Saturation field of competing exchange on the stacked checkerboard lattice, J = (−1, 1, 1)

Spins 1/2 sit on the infinite stacked checkerboard lattice (identical layers directly above each other). Its 3D cell has two sites (A1, A2), and A2(1,0,0) is A2 shifted by (1,0,0) cells. Each cell's eight bonds form three symmetry classes:
class 1, J₁ = −1: A1–A2, A1–A2(1,0,0), A1–A2(0,1,0), A1–A2(1,1,0) (in a layer, making sheets)
class 2, J₂ = 1: A1–A1(0,1,0), A2–A2(1,0,0) (in a layer, making chains)
class 3, J₃ = 1: A1–A1(0,0,1), A2–A2(0,0,1) (between layers, making chains)
H = Σ J Sᵢ·Sⱼ − h Σ Sᶻᵢ counts each bond once, with ħ = 1. Bound h*, the least h at which the fully polarized state is a ground state.

Bounds are rounded outwards (lower ones down, upper ones up), and a tiny safety margin can shift even round values. Gaps and percentages come from the printed bounds.

Let p₁, p₂, p₃ average the singlet projector Π = 1/4 − S·S by class, and n average ν = 1/2 − Sᶻ. A cell's energy exceeds the polarized state's by 4p₁ − 2p₂ − 2p₃ + 2hn. Since 0 ≤ Πᵢⱼ ≤ νᵢ + νⱼ, and the antiferromagnetic couplings sum to 4 at A1, h* ≤ 4.

Give a magnon, or one flipped spin, the amplitudes u = 1, 0 on A1, A2, changing sign with each step along the second or third axis. A bond's Π is then (Δu)²/2, and by class Σ(Δu)² is 4 × 1² = 4, 4 and 4. So h* ≥ (−4 + 4 + 4)/(2 × 1) = 2.

Each of these optimized states lies below the polarized one for h under its entry, by interval arithmetic.
state | h* ≥
two magnons over 3000 nearby relative positions, with Bloch phases (180°, 180°, 0°) per cell | 2.066
four unentangled spins, repeated by (1,0,0) (0,1,0) (0,0,2), with n = 0.05 | 1.898
one 16-site cluster, repeated by (1,1,0) (1,−1,2) (1,−1,−2), with n = 0.12 | 1.921
one 16-site cluster joined by four 4-site gates, repeated by (1,1,0) (1,−1,2) (1,−1,−2), with n = 0.17 | 1.954
A search for compact bound states of three or four magnons found none that beats one magnon.

Spread the coefficients of 4p₁ − 2p₂ − 2p₃ + 2hn over a cluster to make an operator W, perhaps with added terms whose weights cancel over equivalent places. If W ≥ 0, then summing its symmetry copies shows that no state lies below the polarized one, so h* ≤ h. Here are six of 48 clusters tried with tuned weights, each the best trade-off of bound and simplicity in its size range, except V, picked as a weaker contrast:
I, a square with two of its 20 neighbours: A1, A1(0,1,0), A1(0,1,1), A1(0,0,1), A2(0,1,0), A2(1,1,0)
II, a class-2 bond with six of its twelve neighbours: A1, A1(0,1,0), A2(0,1,0), A2(1,1,0), A1(0,0,1), A1(0,0,−1), A1(0,1,1), A1(0,1,−1)
III, a class-2 bond with eight of its twelve neighbours: A1, A1(0,1,0), A2(0,1,0), A2(1,1,0), A1(0,−1,0), A1(0,2,0), A1(0,0,1), A1(0,0,−1), A1(0,1,1), A1(0,1,−1)
IV, a triangle with nine of its 16 neighbours: A1, A2, A1(0,−1,0), A2(1,0,0), A2(0,0,1), A2(0,0,−1), A1(0,0,1), A1(0,0,−1), A1(0,−1,1), A1(0,−1,−1), A1(0,1,0), A1(0,−2,0)
V, a tetrahedron with eight of its 20 neighbours: A1, A2, A1(0,−1,0), A2(1,0,0), A1(0,0,1), A1(0,0,−1), A2(0,0,1), A2(0,0,−1), A1(0,−1,1), A1(0,−1,−1), A2(1,0,1), A2(1,0,−1)
VI, a class-2 bond with its twelve neighbours: A1, A1(0,1,0), A2(0,1,0), A2(1,1,0), A1(0,−1,0), A1(0,2,0), A2, A2(1,0,0), A2(0,2,0), A2(1,2,0), A1(0,0,1), A1(0,0,−1), A1(0,1,1), A1(0,1,−1)
The table has the best h at which a search by Newton's method certified each, to 0.001, with the number of free weights in brackets.
cluster | sites | equal weights | tuned weights | added pair terms | added three-site terms | gap relative to 2.066 | seconds
I | 6 | 4.122 | 2.619 (4) | 2.619 (8) | 2.619 (18) | 27% | 0.7
II | 8 | 3.562 | 2.530 (4) | 2.530 (8) | 2.530 (18) | 22% | 4
III | 10 | 3.795 | 2.456 (6) | 2.408 (14) | 2.408 (37) | 17% | 8
IV | 12 | 3.441 | 2.446 (11) | 2.390 (35) | not run | 16% | 11
V | 12 | 2.902 | 2.501 (3) | 2.501 (7) | not run | 21% | 3
VI | 14 | 5.287 | 2.410 (10) | 2.358 (28) | not run | 14% | 70

At h = 2.42, number the sites of VI from 1 to 14 and share out these weights evenly:
Π, class 1, total 4: 2.88 over 1–3, 1–4, 2–3, 2–4; 0.59 over 1–7, 1–8, 2–9, 2–10; 0.53 over 5–7, 5–8, 6–9, 6–10
Π, class 2, total −2: −0.8 over 1–2; −0.68 over 1–5, 2–6; −0.43 over 3–4; −0.05 over 7–8, 9–10; −0.04 over 11–13, 12–14
Π, class 3, total −2: −2 over 1–11, 1–12, 2–13, 2–14
ν, total 4.84: 2.97 over 1, 2; −0.11 over 3, 4; 0.43 over 5, 6; −0.24 over 7, 8, 9, 10; 1.79 over 11, 12, 13, 14
With 1 to 6 flipped spins, W's lowest levels are 0.0015, 0.0020, 0.0017, 0.012, 0.011, 0.0090, and no other sector of flipped spins goes below the least of them. Interval Cholesky factorization proves W ≥ 0.0014 outside the polarized state, where it vanishes, so h* ≤ 2.42. The table's 2.410 comes from a separate certificate at that h, with the weights tuned to seven decimals.

The best upper bound is the table's entry for VI with added pair terms, whose certificate isn't printed. So 2.066 ≤ h* ≤ 2.358. Cluster VI closes 85% of the distance from 4 to 2.066. The softest single magnon found would put the threshold at 2.000, which the state of two magnons proves too low by at least 0.066.